Replacing the long-range repulsion in a C₁₂H₁₂ non-Kekulé diradical with one hexagon by a short-range lower bound

The molecule is C₁₂H₁₂, with the SMILES [CH2]C=Cc1cccc(C([CH2])=C)c1. Its 12 carbons, numbered in that order, have one π orbital each, and the 12 bonds are 1–2–…–10, 4–12, 8–12 and 9–11. The Hamiltonian is H = −t Σ hᵢⱼ + U Σ nᵢ↑nᵢ↓ + Σ Vᵢⱼ(nᵢ − 1)(nⱼ − 1), where hᵢⱼ = Σσ (c†ᵢσ cⱼσ + h.c.) hops along a bond. Here t = 2.4 eV and U = 11.26 eV. The geometry is idealized as flat, with bonds of 1.4 Å, regular rings, radial bonds from the rings and 120° angles in the chains; 1–2–3–4, 2–3–4–12 and 7–8–9–11 are trans. The last sum has each pair of atoms once. At r Å apart, Vᵢⱼ is Ohno's form U/√(1 + (Ur/14.4)²) rounded to 0.01 eV, which at the shortest distances gives 7.59 eV at 1.40 Å, 5.25 eV at 2.425 Å and 4.68 eV at 2.80 Å.

E₀ is the lowest energy of this finite Pariser–Parr–Pople model with 12 π electrons. How much of the repulsion can a short-range model keep, while staying below it as an operator?

Bounds are rounded outwards (lower ones down, upper ones up), and the uniform repulsion W is rounded down. Errors come from the printed numbers.

Up to one-body terms the repulsion is ½Σᵢⱼ Vᵢⱼnᵢnⱼ, with Vᵢᵢ = U. Some of its rows are:
atom 1: 11.26, 7.59, 5.25, 3.67, 3.28, 2.51, 2.20, 2.31, 1.95, 1.67, 1.92, 2.87
atom 2: 7.59, 11.26, 7.59, 5.25, 4.68, 3.28, 2.77, 2.87, 2.31, 1.95, 2.20, 3.67
atom 3: 5.25, 7.59, 11.26, 7.59, 5.25, 3.67, 3.28, 3.67, 2.87, 2.31, 2.77, 5.25
atom 4: 3.67, 5.25, 7.59, 11.26, 7.59, 5.25, 4.68, 5.25, 3.67, 2.87, 3.28, 7.59
atom 5: 3.28, 4.68, 5.25, 7.59, 11.26, 7.59, 5.25, 4.68, 3.28, 2.77, 2.77, 5.25
atom 6: 2.51, 3.28, 3.67, 5.25, 7.59, 11.26, 7.59, 5.25, 3.67, 3.28, 2.87, 4.68

Put xᵢ = nᵢ − 1, so that Σxᵢ = 0; all eigenvalues below are on such neutral vectors. If V − W is positive semidefinite on them, dropping ½x·(V − W)x can only lower the energy. This is Onsager's argument, and it leaves the repulsion W and a one-body potential. The simpler model's ground state, tried in the full H, also gives an upper bound. A uniform on-site W can be as large as V's least eigenvalue, 1.678 eV, whose charge pattern is (0.02, −0.09, 0.16, −0.40, 0.30, −0.27, 0.33, −0.50, 0.34, −0.12, −0.13, 0.37). With W = 1.67 eV, the dropped term's mean in H's numerical ground state is spread over V's eigenvectors as follows.

eigenvalue v | ⟨x²⟩ along it | ½(v − 1.67)⟨x²⟩
1.678 | 0.8144 | 0.003
2.095 | 0.5955 | 0.127
2.635 | 0.5971 | 0.288
2.946 | 0.5380 | 0.343
3.553 | 0.5082 | 0.478
4.696 | 0.3317 | 0.502
5.941 | 0.2645 | 0.565
7.027 | 0.2058 | 0.551
9.508 | 0.2044 | 0.801
14.005 | 0.0688 | 0.424
20.825 | 0.0499 | 0.478

A small semidefinite program then chooses, for each of three ranges, a W that is positive semidefinite on neutral vectors and makes that mean nearly least, and V − W ⪰ 0 is checked exactly after rounding. The longest-ranged W is not shown. The table has each entry where some W isn't 0.

atom or pair | V | W on-site | W up to one bond
1 | 11.26 | 5.99 | 7.15
2 | 11.26 | 0.23 | 5.09
3 | 11.26 | 3.86 | 3.75
4 | 11.26 | 0.12 | 3.92
5 | 11.26 | 2.49 | 4.61
6 | 11.26 | 1.64 | 5.29
7 | 11.26 | 2.09 | 4.15
8 | 11.26 | 0.75 | 3.96
9 | 11.26 | 0.22 | 3.82
10 | 11.26 | 5.11 | 5.35
11 | 11.26 | 4.72 | 4.92
12 | 11.26 | 3.02 | 3.76
1–2 | 7.59 | 0 | 2.87
2–3 | 7.59 | 0 | 1.13
3–4 | 7.59 | 0 | 1.36
4–5 | 7.59 | 0 | 1.20
4–12 | 7.59 | 0 | 1.32
5–6 | 7.59 | 0 | 1.86
6–7 | 7.59 | 0 | 1.75
7–8 | 7.59 | 0 | 1.18
8–9 | 7.59 | 0 | 1.17
8–12 | 7.59 | 0 | 1.17
9–10 | 7.59 | 0 | 1.27
9–11 | 7.59 | 0 | 1.09

Each interacting model's energy is certified by Barta's inequality in Lieb's cone of spin-reflection-positive states, in about 15 s. The best determinant found, which breaks spin symmetry with |n↑ − n↓| up to 0.68, gives −23.801 eV, which is 1.369 eV above the last row's upper bound. Errors are measured from that bound, as shares of this correlation energy.

W | largest eigenvalue of V − W | dropped term's mean in H's state | Σ⟨nᵢ↑nᵢ↓⟩ in the simpler model | E₀ ≥ | E₀ ≤ | lower bound's error
none (Hartree) | 20.83 | 8.050 | degenerate | −34.976 | – | 716%
uniform on-site | 19.16 | 4.560 | 2.50 | −30.549 | −24.118 | 393%
on-site | 18.43 | 3.550 | 2.33 | −29.270 | −24.466 | 299%
up to one bond | 13.58 | 1.573 | 2.22 | −26.876 | −25.015 | 125%
up to two bonds | 9.76 | 0.829 | 2.16 | −26.050 | −25.113 | 64%
all of V | 0.00 | 0.000 | 2.09 | −25.171 | −25.170 | –

Cutting V off in the fluctuations x, while keeping the one-body potential, isn't safe. Taking U alone or U and the bonds' Vᵢⱼ as W leaves least eigenvalues of −9.58 and −11.37 eV in V − W, and gives energies of about −14.441 and −33.723 eV, the first of which is above E₀.